12 repelling beads joined by 14 springs

Classical beads a to l move in a plane. Each of the springs ab, al, bc, cd, ck, cl, de, ef, fg, fi, fj, gh, hi, jk has the energy r²/2, and each of the 66 pairs of beads adds 1/r², r being their distance. Springs can cross. Enclose the lowest energy E₀.

Bounds are rounded outwards (lower ones down, upper ones up), the best c down, and energies in other dimensions up. Unless stated otherwise, gaps come from the printed bounds.

For any w > 0, 1/r² ≥ m(w) − wr²/2 with m = √(2w), and equality at w = 2/r⁴. Giving each pair a weight w leaves Σ m(w) plus a quadratic form in the positions, with the matrix Ω = L − L(w), where L is the springs' graph Laplacian and L(w) that of the weights. So Ω ⪰ 0 proves E₀ ≥ Σ m(w).

Equal weights. The degrees are 2, 2, 4, 2, 2, 4, 2, 2, 2, 2, 2, 2, and det(λ − L) = λ(λ − 1)(λ − 2)³(λ − 3)²(λ² − 6λ + 4)(λ³ − 9λ² + 20λ − 4). Its lowest nonzero root, 0.22154, must cover the eigenvalue 12w of L(w), so w = 0.01846 (rounded down) and E₀ ≥ 12.68.

Paths. There are 14, 18, 15, 8, 6, 4, 1 pairs at graph distances D = 1, 2, 3, 4, 5, 6, 7. Try w = c/D⁴. By Cauchy–Schwarz a pair's r² is at most D times the sum of r² along a shortest path, so it loads each spring there by c/D³, shared equally among such paths. The loads, divided by c, are
cd ck ef fj: 1 + 4/8 + (9/2)/27 + 3/64 + 3/125 + 2/216 + (1/2)/343 = 1.7483
de jk: 1 + 2/8 + (11/2)/27 + 4/64 + 3/125 + 2/216 + (1/2)/343 = 1.5509
bc cl fg fi: 1 + 3/8 + 3/27 + 2/64 + (5/2)/125 + 2/216 + (1/2)/343 = 1.5481
ab al gh hi: 1 + 1/8 + 1/27 + 1/64 + (1/2)/125 + 1/216 + (1/2)/343 = 1.1877
Loads up to 1 keep Ω ⪰ 0, so c ≈ 0.5720. The unrounded c gives m ≈ 1.0696, 0.2674, 0.1188, 0.0668, 0.0428, 0.0297, 0.0218 and E₀ ≥ 22.50. Testing Ω directly allows c = 0.6597, for 24.16.

Free weights. E is convex in the Gram matrix of the beads, so its minimum in 11 dimensions is easy to find, and its unrounded distances give the best w, here rounded down.
pairs | D | r | w | m | r in 2D
ab al gh hi | 1 | 1.261 | 0.791 | 1.2578 | 1.26
bc cl fg fi | 1 | 1.393 | 0.53 | 1.0296 | 1.40
cd ck ef fj | 1 | 1.449 | 0.454 | 0.9529 | 1.45
de jk | 1 | 1.365 | 0.576 | 1.0733 | 1.36
ac fh | 2 | 2.082 | 0.106 | 0.4604 | 2.12
bd bk dl eg ei gj ij kl | 2 | 2.528 | 0.0489 | 0.3127 | 2.23–2.85
bl gi | 2 | 1.642 | 0.275 | 0.7416 | 1.60
ce cj df fk | 2 | 2.610 | 0.043 | 0.2933 | 2.63
dk ej | 2 | 2.005 | 0.123 | 0.4960 | 1.95
ad ak eh hj | 3 | 3.285 | 0.0171 | 0.1849 | 3.34
be bj dg di el gk ik jl | 3 | 3.766 | 0.00994 | 0.1410 | 3.59–4.01
cf | 3 | 3.456 | 0.014 | 0.1673 | 3.52
dj ek | 3 | 2.425 | 0.0578 | 0.3400 | 2.38
ae aj dh hk | 4 | 4.603 | 0.00445 | 0.0943 | 4.66
bf cg ci fl | 4 | 4.655 | 0.00426 | 0.0923 | 4.74
af ch | 5 | 5.538 | 0.00212 | 0.0651 | 5.64
bg bi gl il | 5 | 5.824 | 0.00173 | 0.0588 | 5.82–6.03
ag ai bh hl | 6 | 6.714 | 0.000984 | 0.0444 | 6.83
ah | 7 | 7.621 | 0.000592 | 0.0344 | 7.75
Ω has the diagonal 0.264, 0.278, 1.815, 0.607, 0.607, 1.815, 0.278, 0.264, 0.278, 0.607, 0.607, 0.278, and exact elimination finds only the positive pivots 0.264, 0.112, 0.445, 0.314, 0.163, 0.402, 0.06, 0.01, 0.004, 0.02, 0.002. So E₀ ≥ 26.21. Weights of 14 digits (0.01 s) give 26.237, and with the best of 150 descents in 2D,
26.237 ≤ E₀ ≤ 26.326.

Relative to the upper bound, the gap is 52% with equal weights, 15% with paths, 8.2% with the best c and 0.34% with free weights. The relaxed optimum spans 4 dimensions (numerically), with Σx² = 69.4, 4.02, 1.35, 1.35 along its principal axes. The trial has Σx² = 72.0, 6.36. Of the gap, from unrounded values, 0.5% is the quadratic form Ω, and the tangents lose 99.5%, led by the rows of bd (84.7%), be (7.7%) and dk (1.9%). The best energies found in 1D (48.116) and in 3D (26.238) obey the same bound.